Dicke model of 10 + 10 qubits

Qubits with Pauli matrices X, Y, Z form groups of N = 10 and 10, and Σₛ sums over group s. They couple to an untruncated mode through q = a + a† and yₛ = ΣₛXᵢ/√Nₛ. In units of a's quantum,
H = a†a + 0.125Σ₁Zᵢ + 0.25Σ₂Zᵢ + 0.4qy₁ + 0.25qy₂.
Enclose the ground energy E over all spin sectors, and ⟨q²⟩.

Bounds are rounded outwards (lower ones down, upper ones up), and product states' energies are rounded up. Gaps come from the printed numbers.

With |A|² = A†A, a†a = |a − a†|²/4 + q²/4 − 1/2, so the commuting coordinates x = (q, y₁, y₂) have the potential xᵀKx/4, with K = [1, 0.8, 0.5; 0.8, 0, 0; 0.5, 0, 0]. The qubits' splittings are Δ = 0.25, 0.5. If each group were an oscillator (Holstein–Primakoff), the squared frequencies would be the eigenvalues of diag(1, 0.25, 0.5)(K + diag(0, 0.25, 0.5)), so z³ − 1.3125z² + 0.043125z + 0.0321875 = 0 and z ≈ −0.135, 0.190, 1.26. A negative root means that ⟨X⟩ = 0 is unstable at large N, so there is no estimate. A product state with ⟨X⟩ = 0.965, 0.754, and each mode in its best Gaussian state, gives E ≤ −5.2705. Ritz's method on 3751 permutation-symmetric states about ⟨X⟩ = 0 gives E ≤ −5.2936, a gain of C ≈ 0.0231.

From below, subtract |A|²/4 for one operator A on each mode and each qubit, as if the ground state were a Gaussian in x.
For a: A = (a − a†) + 0.985q + 0.863y₁ + 0.395y₂. Its commutator leaves (0.985 − 1)/2 = −0.0075.
For a qubit of group 1: A = −icY + 0.975(X − y₁/√10) + (0.075q + 0.172y₁ − 0.095y₂)/√10. Its own X has the weight 0.975 + (0.172 − 0.975)/10 = 0.8947, so c = 0.25/0.8947 ≈ 0.27942 makes the commutator supply 0.125Z. In the sum over the group, Σ(X − y/√N)² = N − y² and its cross terms cancel, so the group costs 10(c² + 0.975²)/4 ≤ 2.5718.
For a qubit of group 2: A = −icY + 0.876(X − y₂/√10) + (0.152q − 0.419y₁ + 0.775y₂)/√10. Its own X has the weight 0.876 + (0.775 − 0.876)/10 = 0.8659, so c = 0.5/0.8659 ≈ 0.57743, and the cost is 10(c² + 0.876²)/4 ≤ 2.7521.
Let W's rows be the linear forms in x that end each A. What is left of K is
K + diag(0, 0.975², 0.876²) − WᵀW = [0.001046, 0.000733, 0.00025; 0.000733, 0.000711, 0.00018; 0.00025, 0.00018, 0.001701].
That is positive semidefinite, with the nonzero pivots 0.0010, 2.0e-4, 0.0016, so E ≥ −0.0075 − 2.5718 − 2.7521 = −5.3314.

With more digits, and with parts of W left out:
restriction | lower bound | gap/C | time
no x in the mode's A (adiabatic) | −5.771 | 21 | 20 ms
W diagonal | −5.968 | 29 | 10 ms
no q in the qubits' A | −5.337 | 1.9 | 10 ms
no y in the mode's A | −5.752 | 20 | 20 ms
no restriction | −5.3279 | 1.5 | 20 ms

Re-optimized squares give H + 0.05q² ≥ −4.7628 and H − 0.01q² ≥ −5.475. Subtracting E ≤ −5.2936 and dividing shows 10.616 ≤ ⟨q²⟩ ≤ 18.14 in the ground state, where a's vacuum has 1.

With one thing changed, and C taken afresh in each row:
change | product state's ⟨X⟩ | its energy | oscillator estimate | E | gap/C
mode–qubit couplings × 0.25 | 0, 0 | −3.7500000 | −3.7612485 | [−3.7612019, −3.7611975] | 3.9e-4
× 0.5 | 0, 0 | −3.75000 | −3.80938 | [−3.80657, −3.80609] | 0.0086
× 0.75 | 0.854, 0.456 | −4.042 | unstable | [−4.128, −4.088] | 0.87
× 1.5 | 0.994, 0.944 | −9.9941 | unstable | [−10.0243, −10.0019] | 2.9
× 2 | 0.998, 0.982 | −17.1767 | unstable | [−17.1948, −17.1798] | 4.8
each N × 4 | 0.965, 0.754 | −21.082 | unstable | [−21.137, −21.104] | 1.5
each N × 20 | 0.965, 0.754 | −105.410 | unstable | [−105.464, −105.432] | 1.5